Ising model on the triangular bilayer, with J₁, J₁′, J₃, J₄ and h

The infinite triangular bilayer consists of the integer points (x, y, z) with z = 0 or 1, with metric R² = x² + xy + y² + z². Each site has a spin σ = ±1, and H = Σ J σᵢσⱼ − Σ h σᵢ, counting each pair once, with couplings labelled by symmetry class.

class | R² | example | pairs per site
1 | 1 | (0,0,0) to (1,0,0), Δz = 0 | 3
1′ | 1 | (0,0,0) to (0,0,1), Δz = ±1 | 1/2
3 | 3 | (0,0,0) to (1,1,0) | 3
4 | 4 | (0,0,0) to (2,0,0), Δz = 0 | 3

Bound the ground-state energy per site, E₀, for (J₁, J₁′, J₃, J₄, h) = (−3, 2, 2, 1, 1), (−8, −2, 3, 3, 3), (20, −17, 6, 2, 64), (10, −7, 2, 1, 15), (6, 1, 3, 2, 28) and (5, −4, 4, 4, 13).

With spatial averages M = ⟨σ⟩ and C = ⟨σᵢσⱼ⟩, the energy per site is E = 3J₁C₁ + (1/2)J₁′C₁′ + 3J₃C₃ + 3J₄C₄ − hM. An inequality that holds in every state of a small cluster can be averaged over all the cluster's symmetry images. That makes it a linear constraint on these moments in any configuration, periodic or not. Below, a, b, c, … are the values on a cluster's sites, in order, and brackets give the classes of their pairs. Each step adds a constraint that the last optimum violates, and minimizes E again. The steps were picked from a wider search, with the final certificate known.

For (−3, 2, 2, 1, 1), E = −M − 9C₁ + C₁′ + 6C₃ + 3C₄. Term by term, E ≥ −20 at the moments (M, C₁, C₁′, C₃, C₄) = (1, 1, −1, −1, −1).
On the pair a (0,0,0), b (0,0,1) [in class 1′], L₁ = ⟨(1−a)(1−b)⟩ = 1 − 2M + C₁′ ≥ 0. It was −2 at the last optimum; now linear programming gives E ≥ −19 at (0, 1, −1, −1, −1).
On the triangle a (0,0,0), b (1,0,0), c (1,1,0) [ab, bc in class 1; ac in 3], ⟨(a−b+c)²⟩ = 3 − 4C₁ + 2C₃ ≥ 1, as the sum is odd, so L₂ = 1 − 2C₁ + C₃ ≥ 0. It was −2; now E ≥ −10 at (0, 0, −1, −1, −1).
On (2,0,0), (0,1,0), (1,2,0) [all pairs in class 3], (a+b+c)² ≥ 1 gives L₃ = 1 + 3C₃ ≥ 0. It was −2; now E ≥ −9 at (0, 1/3, −1, −1/3, −1).
On (0,0,0), (1,0,0), (2,0,0) [ab, bc in 1; ac in 4], (a−b+c)² ≥ 1 gives L₄ = 1 − 2C₁ + C₄ ≥ 0. It was −2/3; now E ≥ −7 at (0, 1/3, −1, −1/3, −1/3).
The certificate is E + 7 = (1/2)L₁ + (3/2)L₂ + (3/2)L₃ + 3L₄ + (1/2)(1 + C₁′), in which no term is negative. From above, a search of periodic cells suggests σ = −1 only where y + 2z ≡ 0, 1 mod 4 (8-site cell). Per cell 8 of 24, 4 of 4, 16 of 24 and 16 of 24 pairs are antiparallel, which matches the optimum, so E₀ = −7.
Relative to the ordering energy (a uniformly random configuration’s energy minus this one’s), 7, the gap went 186%, 171%, 43%, 29%, 0, and dropping one constraint reopens it to 14% (L₁), 29% (L₂), 43% (L₃) or 29% (L₄). For general couplings the multipliers are h/2 on L₁, (−3J₁ − 6J₄)/2 on L₂, (J₁ + 2J₃ + 2J₄)/2 on L₃, 3J₄ on L₄ and (J₁′ − h)/2 on (1 + C₁′). Varying J₁′ alone, the proof holds for J₁′ ≥ 1.

For (−8, −2, 3, 3, 3), E = −3M − 24C₁ − C₁′ + 9C₃ + 9C₄. With L₁ to L₄, E ≥ −18 at (1, 1/3, 1, −1/3, −1/3).
On (0,0,0), (2,0,0) [in class 4], L₅ = ⟨(1−a)(1−b)⟩ = 1 − 2M + C₄ ≥ 0. It was −4/3; now E ≥ −16 at (1/3, 1/3, 1, −1/3, −1/3).
On the centred triangle a (1,−1,0), b (−1,0,0), c (0,0,0), d (0,1,0) [ac, bc, cd in 1; ab, ad, bd in 3], ⟨(a+b−c+d−1)²⟩ = 5 − 4M − 6C₁ + 6C₃ ≥ 1, so L₆ = 2 − 2M − 3C₁ + 3C₃ ≥ 0. It was −2/3; now E ≥ −15 at (0, 1/3, 1, −1/3, −1/3).
The certificate is E + 15 = (3/4)L₂ + (5/4)L₃ + 9L₄ + (3/2)L₆ + (1 − C₁′). Take σ = −1 only where y ≡ 0, 1 mod 4 (8-site cell). Per cell 8 of 24, 0 of 4, 16 of 24 and 16 of 24 pairs are antiparallel, which matches the optimum, so E₀ = −15.
Relative to the ordering energy, 15, the gap went 20%, 6.7%, 0, and dropping one constraint reopens it to 6.7% (L₂), 17% (L₃), 67% (L₄) or 6.7% (L₆). The simpler choice of σ = +1 everywhere has moments (1, 1, 1, 1, 1), so the certificate's nonzero term is L₃ = 4, and it lies (5/4)·4 = 5 above the lower bound.

For (20, −17, 6, 2, 64), E = −64M + 60C₁ − (17/2)C₁′ + 18C₃ + 6C₄. With L₁ to L₆, E ≥ −265/2 at (1, −1, 1, −1/3, 1).
On (0,0,0), (1,0,0) [in class 1], L₇ = ⟨(1−a)(1−b)⟩ = 1 − 2M + C₁ ≥ 0. It was −2; now E ≥ −161/2 at (0, −1, 1, −1/3, −1).
On (0,0,0), (1,0,0), (0,1,0) [all pairs in class 1], (a+b+c)² ≥ 1 gives L₈ = 1 + 3C₁ ≥ 0. It was −2; now E ≥ −347/6 at (1/3, −1/3, 1, −1/3, −1/3).
On the rhombus a (0,0,0), b (1,0,0), c (0,1,0), d (1,1,0) [ab, ac, bc, bd, cd in 1; ad in 3], ⟨(a+b+c+d−1)²⟩ = 5 − 8M + 10C₁ + 2C₃ ≥ 1, so L₉ = 2 − 4M + 5C₁ + C₃ ≥ 0. It was −4/3; now E ≥ −931/22 at (5/11, 1/33, 1, −1/3, −1/11).
On (0,0,0), (1,1,0) [in class 3], L₁₀ = ⟨(1−a)(1−b)⟩ = 1 − 2M + C₃ ≥ 0. It was −8/33; now E ≥ −251/6 at (1/3, −1/15, 1, −1/3, −1/3).
On the centred hexagon a (1,0,0), b (2,0,0), c (0,1,0), d (1,1,0), e (2,1,0), f (0,2,0), g (1,2,0) [ab, ac, ad, bd, be, cd, cf, de, df, dg, eg, fg in 1; ae, af, bc, bg, cg, ef in 3; ag, bf, ce in 4], ⟨(a+b+c+d+e+f+g−2)²⟩ = 11 − 28M + 24C₁ + 12C₃ + 6C₄ ≥ 1, so L₁₁ = 5 − 14M + 12C₁ + 6C₃ + 3C₄ ≥ 0. It was −52/15; now E ≥ −73/2 at (1/2, 0, 1, 0, 2/3).
On the sites of L₁₁, ⟨(a+b+c+2d+e+f+g−3)²⟩ = 19 − 48M + 36C₁ + 12C₃ + 6C₄ ≥ 1, so L₁₂ = 3 − 8M + 6C₁ + 2C₃ + C₄ ≥ 0. It was −1/3; now E ≥ −1339/38 at (7/19, −1/19, 1, −5/19, 15/19).
On the sites of L₆, ⟨(a+b+c+d−1)²⟩ = 5 − 8M + 6C₁ + 6C₃ ≥ 1, so L₁₃ = 2 − 4M + 3C₁ + 3C₃ ≥ 0. It was −8/19; now E ≥ −211/6 at (1/3, −1/9, 1, −1/9, 5/9).
The certificate is E + 211/6 = (11/2)L₉ + (2/3)L₁₁ + 4L₁₂ + (1/6)L₁₃ + (17/2)(1 − C₁′). Take σ = −1 only where 2x − y ≡ 0, 2 mod 6 (12-site cell). Per cell 20 of 36, 0 of 6, 20 of 36 and 8 of 36 pairs are antiparallel, which matches the optimum, so E₀ = −211/6.
Relative to the ordering energy, 211/6, the gap went 277%, 129%, 64%, 20%, 19%, 3.8%, 0.20%, 0, and dropping one constraint reopens it to 9.5% (L₉), 3.8% (L₁₁), 3.8% (L₁₂) or 0.20% (L₁₃). As C₃ = −1/9 − (1/12)L₉ + (1/9)L₁₁ − (1/3)L₁₂ + (13/36)L₁₃, any configuration within ε of E₀ has −1/9 − (1/12)ε ≤ C₃ ≤ −1/9 + (13/6)ε.

For (10, −7, 2, 1, 15), E = −15M + 30C₁ − (7/2)C₁′ + 6C₃ + 3C₄. With L₁ to L₁₃, E ≥ −147/10 at (1/5, −1/3, 1, 7/15, −1/3).
On a (0,0,0), b (1,0,0), c (2,0,0), d (0,1,0), e (1,1,0) [ab, ad, bc, bd, be, ce, de in 1; ae, cd in 3; ac in 4], ⟨(a+2b+c+d+e−1)²⟩ = 9 − 12M + 22C₁ + 4C₃ + 2C₄ ≥ 1, so L₁₄ = 4 − 6M + 11C₁ + 2C₃ + C₄ ≥ 0. It was −4/15; now E ≥ −29/2 at (0, −1/3, 1, −1/3, 1/3).
On the sites of L₁₁, ⟨(a+b+c+2d+e+f+g−1)²⟩ = 11 − 16M + 36C₁ + 12C₃ + 6C₄ ≥ 1, so L₁₅ = 5 − 8M + 18C₁ + 6C₃ + 3C₄ ≥ 0. It was −2; now E ≥ −139/10 at (1/5, −1/3, 1, 7/15, −1/15).
The certificate is E + 139/10 = (1/2)L₈ + (21/10)L₁₄ + (3/10)L₁₅ + (7/2)(1 − C₁′). Take σ = −1 only where x − y ≡ 0, 2 mod 5 (10-site cell). Per cell 20 of 30, 0 of 5, 8 of 30 and 16 of 30 pairs are antiparallel, which matches the optimum, so E₀ = −139/10.
Relative to the ordering energy, 139/10, the gap went 5.8%, 4.3%, 0, and dropping one constraint reopens it to 7.2% (L₈), 2.5% (L₁₄) or 4.3% (L₁₅). For general couplings the multipliers are (2J₁ + 2J₃ − 8J₄ − h)/2 on L₈, 3J₃ − 6J₄ on L₉, (48J₄ + 3h − 36J₃)/10 on L₁₄, (12J₃ − 6J₄ − h)/10 on L₁₅ and −J₁′/2 on (1 − C₁′). Varying J₁′ alone, the proof holds for J₁′ ≤ 0.

For (6, 1, 3, 2, 28), E = −28M + 18C₁ + (1/2)C₁′ + 9C₃ + 6C₄. With L₁ to L₁₅, E ≥ −11 at (1/2, 1/6, 0, 0, 0).
On a (1,−1,0), b (0,0,0), c (1,0,0), d (2,0,0), e (0,1,0), f (1,1,0) [ab, ac, bc, be, cd, ce, cf, df, ef in 1; ad, ae, bf, de in 3; af, bd in 4], ⟨(a+b+c+d+e+f−3)²⟩ = 15 − 36M + 18C₁ + 8C₃ + 4C₄ ≥ 1, so L₁₆ = 7 − 18M + 9C₁ + 4C₃ + 2C₄ ≥ 0. It was −1/2; now E ≥ −65/6 at (4/9, 5/27, −1/9, −1/9, −1/9).
On the regular hexagon a (1,0,0), b (2,0,0), c (0,1,0), d (2,1,0), e (0,2,0), f (1,2,0) [ab, ac, bd, ce, df, ef in 1; ad, ae, bc, bf, cf, de in 3; af, be, cd in 4], ⟨(a+b+c+d+e+f−3)²⟩ = 15 − 36M + 12C₁ + 12C₃ + 6C₄ ≥ 1, so L₁₇ = 7 − 18M + 6C₁ + 6C₃ + 3C₄ ≥ 0. It was −8/9; now E ≥ −151/14 at (3/7, 1/21, −1/7, 1/7, −1/7).
On a (2,−1,0), b (0,0,0), c (1,0,0), d (2,0,0), e (0,1,0), f (1,1,0), g (2,1,0), k (0,2,0), l (1,2,0), add these lines, whose means follow the arrows:
  −6(a + b + c + d + e + f + g + k) → −48M
  2(ac + ad + bc + be + cd + ce + cf + df + dg + ef + ek + fg + fk) + gl + kl → 28C₁
  2(ab + af + bf + cg + ck + de + gk) → 14C₃
  2(ae + ag + bd + bk + dk + eg) → 12C₄
  ak + bg − (al + bl) → 0, in a further class 6, with R² = 7
Over 2⁹ states the least sum is −18, so L₁₈ = 9 − 24M + 14C₁ + 7C₃ + 6C₄ ≥ 0. It was −10/21; now E ≥ −21/2 at (3/7, 1/21, −1/7, 1/21, 1/21).
The certificate is E + 21/2 = (1/2)L₁ + (27/40)L₁₁ + (3/20)L₁₆ + (1/40)L₁₇ + (3/5)L₁₈. Take σ = −1 only where 3x + 2y − z ≡ 0, 3 mod 7 (14-site cell). Per cell 20 of 42, 4 of 7, 20 of 42 and 20 of 42 pairs are antiparallel, which matches the optimum, so E₀ = −21/2.
Relative to the ordering energy, 21/2, the gap went 4.8%, 3.2%, 2.7%, 0, and dropping one constraint reopens it to 4.1% (L₁), 5.5% (L₁₁), 0.14% (L₁₇) or 2.7% (L₁₈). Dropping just L₁₆ costs nothing. The simpler choice of σ = −1 only where y − z ≡ 0 mod 3 (6-site cell) has moments (1/3, 1/9, −1/3, −1/3, 1/9), so the certificate's nonzero terms are L₁₆ = 8/9 and L₁₈ = 8/9, and it lies (3/20)·(8/9) + (3/5)·(8/9) = 2/3 above the lower bound.

For (5, −4, 4, 4, 13), E = −13M + 15C₁ − 2C₁′ + 12C₃ + 12C₄. With L₁ to L₁₈, E ≥ −18 at (0, 0, 1, −1/3, −1).
On (0,0,0), (2,0,0), (0,2,0) [all pairs in class 4], (a+b+c)² ≥ 1 gives L₁₉ = 1 + 3C₄ ≥ 0. It was −2; now E ≥ −158/13 at (1/13, −1/13, 1, −1/3, −1/3).
On the sites of L₁₇, ⟨(a+b+c+d+e+f−1)²⟩ = 7 − 12M + 12C₁ + 12C₃ + 6C₄ ≥ 1, so L₂₀ = 1 − 2M + 2C₁ + 2C₃ + C₄ ≥ 0. It was −4/13; now E ≥ −74/7 at (1/7, −1/7, 1, −1/21, −1/3).
On the sites of L₁₈, add:
  −2(a + b + c + d + e + f + g + k) → −16M
  2(ac + ad + bc + be + cd + ce + cf + df + dg + ef + ek + fg + fk) + gl + kl → 28C₁
  2(ab + af + bf + cg + ck + de + gk) → 14C₃
  2(ae + ag + bd + bk + dk + eg) → 12C₄
  ak + bg − (al + bl) → 0, in class 6
Over 2⁹ states the least sum is −10, so L₂₁ = 5 − 8M + 14C₁ + 7C₃ + 6C₄ ≥ 0. It was −10/21; now E ≥ −52/5 at (1/5, −1/15, 1, −1/15, −1/3).
The certificate is E + 52/5 = (2/25)L₁₁ + (17/10)L₁₉ + (9/2)L₂₀ + (9/25)L₂₁ + 2(1 − C₁′). Take σ = −1 only where x − y ≡ 0, 1 mod 5 (10-site cell). Per cell 16 of 30, 0 of 5, 16 of 30 and 20 of 30 pairs are antiparallel, which matches the optimum, so E₀ = −52/5.
Relative to the ordering energy, 52/5, the gap went 73%, 17%, 1.6%, 0, and dropping one constraint reopens it to 0.27% (L₁₁), 23% (L₁₉), 12% (L₂₀) or 1.6% (L₂₁). As M = 1/5 − (7/50)L₁₁ − (1/10)L₁₉ + (3/25)L₂₁, any configuration within ε of E₀ has 1/5 − (7/4)ε ≤ M ≤ 1/5 + (1/3)ε.

The searches whose results were kept took 1 s.